Casimir inequalities for a spin-1 Heisenberg strip with one site, two triangles and two squares per cell

Each site n ∈ ℤ has a spin Sₙ of length 1 (ħ = 1), and

H = Σₙ [−3 (Sₙ·Sₙ₊₁ + Sₙ·Sₙ₊₂) + 4 Sₙ·Sₙ₊₄].

Bound the ground-state energy per site, e, in exact rationals by adding angular momenta.

Bounds and percentage ranges are rounded outwards (lower ends down, upper ends up), but a fraction's decimal after ≈ is rounded to the nearest. The gap and percentages come from the printed bounds.

Averaged over n, let x = ⟨Sₙ·Sₙ₊₁⟩, y = ⟨Sₙ·Sₙ₊₂⟩ and z = ⟨Sₙ·Sₙ₊₄⟩, so that e = −3x − 3y + 4z. A block here is two groups of spins, with one coupling inside each and one between them. The pairs in a group of total length A add up to [A(A + 1) − Σs(s + 1)]/2, and groups of lengths A ≥ B have a scalar product in [−B(A + 1), AB]. A block's lowest level is a linear inequality on the means, and a linear program combines these.

Single bonds give x ≤ 1, y ≤ 1 and z ≥ −2, so e ≥ −3 − 3 − 8 = −14.

Blocks of three spins:
- With S₁ + S₃ of length 0, 1 or 2, −2 S₂·(S₁ + S₃) + S₁·S₃ is at least 0 − 2 = −2, −2 − 1 = −3 or −4 + 1 = −3, so −4x + y ≥ −3.
- With S₁ + S₅ of length 0, 1 or 2, −S₃·(S₁ + S₅) + S₁·S₅ is at least 0 − 2 = −2, −1 − 1 = −2 or −2 + 1 = −1, so −2y + z ≥ −2 (the last optimum had −4).
- S₅·(S₁ + S₉) ≥ −1×(2 + 1), so z ≥ −3/2 (was −2).
Then e = (3/4)(−4x + y) + (15/8)(−2y + z) + (17/8)z ≥ −9/4 − 15/4 − 51/16 = −147/16 = −9.1875. An optimal point is x = 13/16, y = 1/4, z = −3/2. Such blocks of four, five or six gain nothing in x, y and z alone.

Bring in the uncoupled p = ⟨Sₙ·Sₙ₊₃⟩, q = ⟨Sₙ·Sₙ₊₆⟩, r = ⟨Sₙ·Sₙ₊₇⟩ and t = ⟨Sₙ·Sₙ₊₈⟩, which must cancel in the end:
- With S₁ + S₂ + S₄ + S₅ of length 0, 1, 2, 3 or 4, −3 S₃·(S₁ + S₂ + S₄ + S₅) + S₁·S₂ + S₁·S₄ + S₁·S₅ + S₂·S₄ + S₂·S₅ + S₄·S₅ is at least −4, −6, −7, −7 or −6, so −4x − 5y + z + 2p ≥ −7.
- Of the 12 choices of length for S₁ + S₅ + S₉ and S₂ + S₈, −3 (S₂ + S₈)·(S₁ + S₅ + S₉) + 3 (S₁·S₅ + S₁·S₉ + S₅·S₉) + S₂·S₈ is least at (0, 0), (1, 2) and (2, 2), the first giving 0 − 9 − 2 = −11, so −6x + 6z − 6p + q − 6r + 3t ≥ −11.
- With S₂ + S₉ of length 0, 1 or 2, −2 S₁·(S₂ + S₉) + S₂·S₉ is at least 0 − 2 = −2, −2 − 1 = −3 or −4 + 1 = −3, so −2x + r − 2t ≥ −3.
- With S₁ + S₅ and S₃ + S₇ of lengths (0, 0), (0, 1), (0, 2), (1, 0), (1, 1), (1, 2), (2, 0), (2, 1) or (2, 2), −3 (S₁ + S₅)·(S₃ + S₇) + S₁·S₅ + 3 S₃·S₇ is at least −8, −5, 1, −7, −7, −4, −5, −8 or −8, so −9y + 4z − 3q ≥ −8.
- With S₁ + S₉ of length 0, 1 or 2, 2 S₅·(S₁ + S₉) + S₁·S₉ is at least 0 − 2 = −2, −4 − 1 = −5 or −6 + 1 = −5, so 4z + t ≥ −5.
Then e = (111/403)(−4x + y) + (153/806)(−4x − 5y + z + 2p) + (51/806)(−6x + 6z − 6p + q − 6r + 3t) + (153/403)(−2x + r − 2t) + (861/806)(−2y + z) + (17/806)(−9y + 4z − 3q) + (459/806)(4z + t) ≥ −333/403 − 1071/806 − 561/806 − 459/403 − 861/403 − 68/403 − 2295/806 = −7369/806 ≈ −9.1427. An optimal point is x = 657/806, y = 105/403, z = −596/403, p = −193/403, q = −35/403, r = 6/13, t = 369/403.

All two-group blocks of up to six among nine consecutive spins, with 8 unknowns, stay at −7369/806. The uncoupled p, q, r and t were picked with hindsight, by trying subsets of the means in this program's certificate.

From above, take products of blocks in which two groups at full length are coupled to their least total spin. The projection theorem gives the moments, and a bond between blocks has their product. Periods of 1, 2, 3, 4 and 6 sites were searched.
- Single spins, repeated every site: point S₁ up. Then x = 1, y = 1 and z = 1, so e ≤ −2.
- Pairs, repeated every six sites: couple S₁ with S₅ to a singlet, so that ⟨S₁·S₅⟩ = −2; likewise S₂ with S₆; point S₃, S₄ up. Then x = (5×0 + 1)/6 = 1/6, y = 0 and z = (−2×2 + 4×0)/6 = −2/3, so e ≤ −19/6 ≈ −3.1667.
- Up to four spins, repeated every six sites: couple S₁ + S₉ (spin 2) with S₄ + S₅ (spin 2) to a singlet, so that, for example, ⟨S₁·S₄⟩ = −3/2; couple S₂ with S₆ to a singlet, so that ⟨S₂·S₆⟩ = −2. Then x = (5×0 + 1)/6 = 1/6, y = 0 and z = (−2×3/2 − 2 + 3×0)/6 = −5/6, so e ≤ −23/6 ≈ −3.8333.

Numerically, weighted clusters of 8 spins certify e ≥ −9.004 (5 s), and a matrix-product state of bond dimension 32 certifies e ≤ −7.388 (0.9 s). The gap between the rational bounds −7369/806 and −23/6 is 5.31, about 72% of |e| ≈ 7.388. By the numerical bounds, the rational lower bound's own error is 2 to 34% of that gap.

The matrix-product state has x = 0.715, y = 0.173, z = −1.181, p = −0.495, q = −0.474, r = 0.149 and t = 0.694 (uncertified). Its excess over −7369/806, which includes its own error, is the sum of each inequality's slack times its multiplier:

inequality | slack | multiplier | product
−4x + y ≥ −3 | 0.313 | 111/403 | 0.086
−4x − 5y + z + 2p ≥ −7 | 1.104 | 153/806 | 0.210
−6x + 6z − 6p + q − 6r + 3t ≥ −11 | 3.308 | 51/806 | 0.209
−2x + r − 2t ≥ −3 | 0.331 | 153/403 | 0.126
−2y + z ≥ −2 | 0.473 | 861/806 | 0.505
−9y + 4z − 3q ≥ −8 | 3.141 | 17/806 | 0.066
4z + t ≥ −5 | 0.970 | 459/806 | 0.552

These products, from the rounded means, add up to 1.754.

With coupling J on the z bonds, e = −3x − 3y + Jz. Keep to coupled pairs. Other blocks then matter too:
- With S₁ + S₅ of length 0, 1 or 2, −2 S₃·(S₁ + S₅) + S₁·S₅ is at least 0 − 2 = −2, −2 − 1 = −3 or −4 + 1 = −3, so −4y + z ≥ −3.

J | optimal x, y, z | e ≥
0 to 15/16 | 1, 1, 1 | −6 + J
15/16 to 15/8 | 7/8, 1/2, −1 | −33/8 − J
15/8 to 12 | 13/16, 1/4, −3/2 | −51/16 − (3/2)J

The trial state that gave −2 now has energy −6 + J, so it is a ground state for 0 ≤ J ≤ 15/16.